Two qubits with XX coupling, and one mode with anisotropic coupling

With Pauli matrices X, Y, Z and an untruncated oscillator a, in units of a's quantum,
H = 0.25(Z₁ + Z₂) + X₁X₂ + a†a + [(0.4X₁ + 0.2iY₁)a† + h.c.].
Bound the ground energy E from below, by sums of squares and by constraints on the ground state's moments.

Bounds are rounded outwards (lower ones down, upper ones up). Gaps and percentages come from the printed numbers.

H is real and commutes with Z₁Z₂(−1)^(a†a). A Ritz state with up to 6 quanta gives E ≤ −1.30440621, which is S ≈ 0.186 below the uncoupled level at −1.118. Dropping the square A†A with A = 0.4X₁ + 0.2iY₁ + a leaves −0.2 + 0.41Z₁ + 0.25Z₂ + X₁X₂, so E ≥ −1.3982, a gap of 0.50 S.

Any other squares A†A may be dropped too, if what remains acts on the qubits alone. Letting A combine a, a† and qubit operators of the same symmetry gives −1.3122, closing 92% of that gap. Further terms in A, the best pair first, with the runners-up in brackets:
Z₁Z₂a and Z₁Z₂a†: −1.30484, 99.5% closed (in their place, the pair with Y₁Y₂a would reach about −1.30491 and that with Z₁a −1.30643).

Pruned and rounded, such a certificate is H = R + Σ Qᵢⱼvᵢ†vⱼ, with Q positive semidefinite and given by its lower triangle:
v = (X₁, iY₁, iY₁Z₂, Z₁X₂, a, a†, Z₁Z₂a, Z₁Z₂a†),
Q = [0.067; −0.125, 0.575; 0.008, 0.125, 0.203; −0.109, 0.5, 0.1, 0.437; −0.018, 0.1, 0.021, 0.087, 0.019; 0.036, −0.1, −0.006, −0.087, −0.016, 0.024; −0.01, 0.014, 0.365, −0.013, −0.008, 0.001, 0.95; 0.017, −0.014, 0.017, −0.013, −0.001, 0.008, 0.016, 0.007].
Expanding reproduces H's terms with oscillators, here up to adjoints:
X₁a: −0.018 + 0.036 + 0.365 + 0.017 = 0.4
iY₁a: −0.1 − 0.1 = −0.2
a†a: 0.019 + 0.024 + 0.95 + 0.007 = 1
iY₂a: 0.013 − 0.013 = 0
X₁Z₂a: 0.014 − 0.014 = 0
iY₁Z₂a: 0.01 + 0.017 − 0.021 − 0.006 = 0
Z₁X₂a: 0.087 − 0.087 = 0
a²: −0.016 + 0.016 = 0
Z₁Z₂a²: −0.001 + 0.001 = 0
Z₁Z₂a†a: −2·0.008 + 2·0.008 = 0
What remains is R = −1.313, so E ≥ −1.313. This short version closes 91% of the first gap.

Allowing every A that is linear in the oscillator is the same as minimizing ⟨H⟩ over moments of degree 2 with all ⟨A†A⟩ ≥ 0, and gives −1.30440622. An eigenstate also has ⟨[H, O]⟩ = 0.
A ground state has ⟨O†[H, O]⟩ ≥ 0 as well, since O cannot lower its energy. One case limits the fourth moment:
O = a²: ⟨0.8X₁a†²a + 0.4iY₁a†²a + 2a†²a²⟩ ≤ 0.

With O running over the products whose commutator fits the degree, and ⟨Oᵢ†[H, Oⱼ]⟩ a positive matrix, these constraints leave the bound at −1.30440622, a gap of 5.4e-8 S, both at degree 2 (27 moments, 50 ms) and at degree 4 (65 moments, 0.1 s). The solver's residuals are bounded with the ground state's ‖aᵏψ‖ ≤ 0.6ᵏ, which follows from taking those powers for O. Maximizing ⟨H⟩ under all the constraints gives E ≤ −1.3044062 with no trial state.

With ⟨H⟩ held below the Ritz bound, the squares and commutators of degree 4, with the limits on fourth moments, enclose these moments of the equal mixture of ground states:
moment | optimum with squares of degree 2 (uncertified) | proved
⟨Z₁⟩ | −0.376 | [−0.3759, −0.3758]
⟨Z₂⟩ | −0.482 | [−0.4822, −0.4821]
⟨X₁X₂⟩ | −0.875 | [−0.8746, −0.8745]
⟨X₁a⟩ | −0.374 | [−0.3743, −0.3742]
⟨iY₁a⟩ | 0.144 | [0.1439, 0.1440]
⟨a²⟩ | 0.121 | [0.1209, 0.1210]
⟨a†a⟩ | 0.142 | [0.1415, 0.1416]